The best order of 5 unequal line charges in a linear harmonic trap

5 classical particles move on the x axis: 2 of kind A (charge q = 2, trap energy 1.5x²), 2 of kind B (charge q = 2, trap energy 2x²) and 1 of kind C (charge q = 3, trap energy 2x²). A pair at distance r adds −qq′ ln r. Find the order in the ground state, and enclose its energy E₀.

Bounds, including the cost of other orders, are rounded outwards (lower ones down, upper ones up), and the closest rival's energy down and its slack up. Percentages come from the printed bounds.

Clusters first. Write each trap energy as kx²/2. The k total 18, so Lagrange's identity bounds the trap energy below by Σ_pairs kk′r²/36, and each pair can be minimized alone.
pair | number | energy | best r | minimum
AA | 1 | (1/4)r² − 4 ln r | 2.828 | −2.1589
AB | 4 | (1/3)r² − 4 ln r | 2.449 | −1.5835
AC | 2 | (1/3)r² − 6 ln r | 3 | −3.5917
BB | 1 | (4/9)r² − 4 ln r | 2.121 | −1.0082
BC | 2 | (4/9)r² − 6 ln r | 2.598 | −2.7286
So E₀ ≥ −22.15. The sum of a triple's three such pair energies has the minimum (certified as below) ABA −4.458 (×2), AAC −7.648 (×1), ABB −3.056 (×2), ABC −6.859 (×4), BBC −5.079 (×1). Each pair lies in 3 triples, and dividing the total by 3 gives E₀ ≥ −18.40. The 5 clusters of 4, divided by 3, give −15.65.

In a fixed order each pair energy is convex in x′ − x, so it lies above its tangent at trial positions, a constant force qq′/r. The particles then decouple. With G the net force on one from the others, minimizing kx²/2 − Gx gives E ≥ E_trial − Σ (kx − G)²/(2k) for that whole order. Take AABBC at −2.5, −1.3, −0.2, 0.8, 2.3. For each later particle, a row gives the distance, the pair energy and the force on that particle.
A₁ | 1.2, −0.72929, 3.333 | 2.3, −3.33164, 1.739 | 3.3, −4.77569, 1.212 | 4.8, −9.4117, 1.25
A₂ | 1.1, −0.38124, 3.636 | 2.1, −2.96775, 1.905 | 3.6, −7.6856, 1.667
B₃ | 1, 0, 4 | 2.5, −5.49774, 2.4
B₄ | 1.5, −2.43279, 4
particle | G | kx | slack
A₁ | −7.534 | −7.5 | 0.000193
A₂ | −3.875 | −3.9 | 0.000104
B₃ | −1.025 | −0.8 | 0.00633
B₄ | 3.117 | 3.2 | 0.000861
C₅ | 9.317 | 9.2 | 0.00171
The rows' pair energies sum to −18.24832 − 11.03459 − 5.49774 − 2.43279, and the trap adds 23.85000. The minimum for AABBC is therefore in [−13.3727, −13.3634].

trial for AABBC | lower | upper | gap/(Σ_pairs qq′)
equal spacing 1.2 from −2.6, matched to the equilibrium | −14.5 | −12.9 | 3.3%
equilibrium rounded to 0.1 | −13.3727 | −13.3634 | 0.019%
equilibrium rounded to 0.01 | −13.3688 | −13.3667 | 0.0044%
equilibrium rounded to 0.001 | −13.3672257 | −13.3672193 | 1.3×10⁻⁵%
Here Σ_pairs qq′ = 48. Measured from the final upper bound, the cluster bounds leave 18%, 10% and 4.8%.

The closest rival, ABBAC, taken at −2.4, −1.1, −0.1, 0.9, 2.4, has the unbalanced forces −0.078, −0.237, −0.261, 0.512, −0.236, so it can't go below its energy less its slack, −12.974 − 0.068 = −13.042. Certifying all 16 orders (up to reflection) at their equilibria, in interval arithmetic, took 0.02 s.
rank | order | spacings | E, at least
1 | AABBC | 1.20, 1.09, 1.01, 1.52 | −13.3672220
2 | ABBAC | 1.29, 1.01, 1.05, 1.45 | −12.992
3 | ABABC | 1.28, 0.98, 1.00, 1.51 | −12.624
4 | ABBCA | 1.29, 1.01, 1.28, 1.40 | −12.22
5 | ABCBA | 1.29, 1.19, 1.19, 1.29 | −11.19
6 | BABAC | 1.00, 1.04, 1.05, 1.44 | −11.06
7 | BAABC | 0.99, 1.02, 1.00, 1.51 | −10.67
8 | BBAAC | 1.06, 0.97, 1.04, 1.43 | −10.47
9 | ACBAB | 1.39, 1.28, 1.05, 1.00 | −10.27
10 | AABCB | 1.20, 1.09, 1.25, 1.18 | −10.20
11 | ACABB | 1.38, 1.27, 0.98, 1.07 | −9.68
12 | ABACB | 1.28, 0.98, 1.24, 1.17 | −9.42
13 | AACBB | 1.19, 1.26, 1.17, 1.07 | −9.42
14 | ABCAB | 1.29, 1.18, 1.23, 0.99 | −9.20
15 | BAACB | 0.98, 1.02, 1.24, 1.17 | −7.43
16 | BACAB | 0.99, 1.22, 1.22, 0.99 | −7.20
The first equilibrium's energy is at most −13.3672219. So −13.3672220 ≤ E₀ ≤ −13.3672219, and the ground state is AABBC. Any inequivalent order costs at least 0.37 more, about 0.77% of Σ_pairs qq′.